Solvable potentials from below for a cosh-type well on the line

(a) A particle on the line has H = −d²/dx² + V with V = 4 cosh⁴x − 4 sech⁴x (ħ²/2m = 1). E₀ < E₁ < … are its levels among even states. Bound the first levels from below, each by its own solvable potential, and enclose the spacing E₁ − E₀.
(b) As in (a), with V = 9 cosh⁴x − 4 sech⁴x.

Bounds are rounded outwards (lower ones down, upper ones up). Percentages and bounds on E₁ − E₀ come from the rounded numbers as printed.

(a) Put y = sech²x ∈ (0, 1], so that y′ = −2y tanh x, tanh²x = 1 − y and V = 4/y² − 4y².

By the min–max principle, V ≥ V₀ + C everywhere puts each level at least C above the matching level of V₀. The best V₀ can differ for each n.

Level n = 0. The Pöschl–Teller potential V₀ = −20y has levels eₙ = −(4 − 2n)² for n < 2, and a continuum from 0. Since
  y²(V − V₀ − 491/25) = 4 − 491y²/25 + 20y³ − 4y⁴ = (y − 5/6)²[y(40/3 − 4y) + 238/225] + (968/225)(y − 115/132)² ≥ 0
min–max gives E₀ ≥ −16 + 491/25 = 91/25.

Level n = 1. The Pöschl–Teller potential V₀ = −42y has levels eₙ = −(6 − 2n)² for n < 3, and a continuum from 0. Since
  y²(V − V₀ − 174/5) = 4 − 174y²/5 + 42y³ − 4y⁴ = (y − 3/5)²[y(186/5 − 4y) + 4431/400] + (81/400)(y − 11/45)² ≥ 0
min–max gives E₁ ≥ −16 + 174/5 = 94/5.

Level n = 2. The Pöschl–Teller potential V₀ = −72y has levels eₙ = −(8 − 2n)² for n < 4, and a continuum from 0. Since
  y²(V − V₀ − 407/8) = 4 − 407y²/8 + 72y³ − 4y⁴ = (y − 1/2)²[y(68 − 4y) + 8] + (81/8)(y − 4/9)² ≥ 0
min–max gives E₂ ≥ −16 + 407/8 = 279/8.

Upper bounds. The eigenvalues of H on any two-dimensional subspace, its Ritz values, lie above E₀ and E₁ in turn. Take φ = sech⁵x and the orthogonal χ = (y − 10/11)φ. Matrix elements are taken as (g, Hh) = ∫(g′h′ + Vgh). Averaging over the normalized φ², ⟨yⁿ⁺¹⟩/⟨yⁿ⟩ = 2(n + 5)/(2n + 11), so ⟨1/y²⟩ = 21/16, ⟨1/y⟩ = 9/8, ⟨y⟩ = 10/11, ⟨y²⟩ = 120/143, ⟨y³⟩ = 112/143 and ⟨y⁴⟩ = 1792/2431. Then
  (φ, Hφ) = ⟨4/y² + 25 − 25y − 4y²⟩ = 21/4 + 25 − 250/11 − 480/143 = 2383/572
  (φ, Hχ) = ⟨−40/(11y²) + 4/y − 250/11 + 635y/11 − 345y²/11 − 4y³⟩ = −105/22 + 9/2 − 250/11 + 6350/121 − 41400/1573 − 448/143 = 43/1573
  (χ, Hχ) = ⟨400/(121y²) − 80/(11y) + 2984/121 − 10200y/121 + 13229y²/121 − 459y³/11 − 4y⁴⟩ = 525/121 − 90/11 + 2984/121 − 102000/1331 + 1587480/17303 − 51408/1573 − 7168/2431 = 88225/294151
  ‖χ‖² = ⟨100/121 − 20y/11 + y²⟩ = 100/121 − 200/121 + 120/143 = 20/1573
The Ritz values solve (E − 2383/572)(E − 17645/748) = 1849/31460, so E₀ ≤ 3067/221 − √((94437/9724)² + 1849/31460) < 4.17 and E₁ ≤ 3067/221 + √((94437/9724)² + 1849/31460) < 23.60.

So 3.64 ≤ E₀ ≤ 4.17 and 18.80 ≤ E₁ ≤ 23.60, which gives 14.63 ≤ E₁ − E₀ ≤ 19.96. Numerically (not certified) the levels are 4.104, 22.548 and 46.108, so the lower bounds 3.64, 18.80 and 34.87 miss by 2.5%, 20% and 61% of the first spacing.

(b) Put y = sech²x ∈ (0, 1], so that y′ = −2y tanh x, tanh²x = 1 − y and V = 9/y² − 4y².

Level n = 0. The Pöschl–Teller potential V₀ = −30y has levels eₙ = −(5 − 2n)² for n < 5/2, and a continuum from 0. Since
  y²(V − V₀ − 209/6) = 9 − 209y²/6 + 30y³ − 4y⁴ = y(y − 11/12)²(68/3 − 4y) + (121/12)(y − 17/18)² + 23/3888 ≥ 0
min–max gives E₀ ≥ −25 + 209/6 = 59/6.

Level n = 1. The Pöschl–Teller potential V₀ = −56y has levels eₙ = −(7 − 2n)² for n < 7/2, and a continuum from 0. Since
  y²(V − V₀ − 55) = 9 − 55y² + 56y³ − 4y⁴ = (y − 3/4)²[y(50 − 4y) + 71/12] + (49/3)(y − 33/56)² ≥ 0
min–max gives E₁ ≥ −25 + 55 = 30.

Level n = 2. The Pöschl–Teller potential V₀ = −90y has levels eₙ = −(9 − 2n)² for n < 9/2, and a continuum from 0. Since
  y²(V − V₀ − 387/5) = 9 − 387y²/5 + 90y³ − 4y⁴ = (y − 3/5)²[y(426/5 − 4y) + 576/25] + (81/25)(y − 7/15)² ≥ 0
min–max gives E₂ ≥ −25 + 387/5 = 262/5.

Upper bounds. Take φ = sech⁷x and the orthogonal χ = (y − 14/15)φ. Averaging over the normalized φ², ⟨yⁿ⁺¹⟩/⟨yⁿ⟩ = 2(n + 7)/(2n + 15), so ⟨1/y²⟩ = 143/120, ⟨1/y⟩ = 13/12, ⟨y⟩ = 14/15, ⟨y²⟩ = 224/255, ⟨y³⟩ = 1344/1615 and ⟨y⁴⟩ = 256/323. Then
  (φ, Hφ) = ⟨9/y² + 49 − 49y − 4y²⟩ = 429/40 + 49 − 686/15 − 896/255 = 1425/136
  (φ, Hχ) = ⟨−42/(5y²) + 9/y − 686/15 + 1631y/15 − 889y²/15 − 4y³⟩ = −1001/100 + 39/4 − 686/15 + 22834/225 − 199136/3825 − 5376/1615 = 65/646
  (χ, Hχ) = ⟨196/(25y²) − 84/(5y) + 11629/225 − 36064y/225 + 43901y²/225 − 1103y³/15 − 4y⁴⟩ = 7007/750 − 91/5 + 11629/225 − 504896/3375 + 9833824/57375 − 494144/8075 − 1024/323 = 2513/9690
  ‖χ‖² = ⟨196/225 − 28y/15 + y²⟩ = 196/225 − 392/225 + 224/255 = 28/3825
The Ritz values solve (E − 1425/136)(E − 5385/152) = 950625/687344, so E₀ ≤ 29655/1292 − √((32235/2584)² + 950625/687344) < 10.43 and E₁ ≤ 29655/1292 + √((32235/2584)² + 950625/687344) < 35.49.

So 9.83 ≤ E₀ ≤ 10.43 and 30.00 ≤ E₁ ≤ 35.49, which gives 19.57 ≤ E₁ − E₀ ≤ 25.66. Numerically (not certified) the levels are 10.389, 34.739 and 65.012, so the lower bounds 9.83, 30.00 and 52.40 miss by 2.3%, 19% and 52% of the first spacing.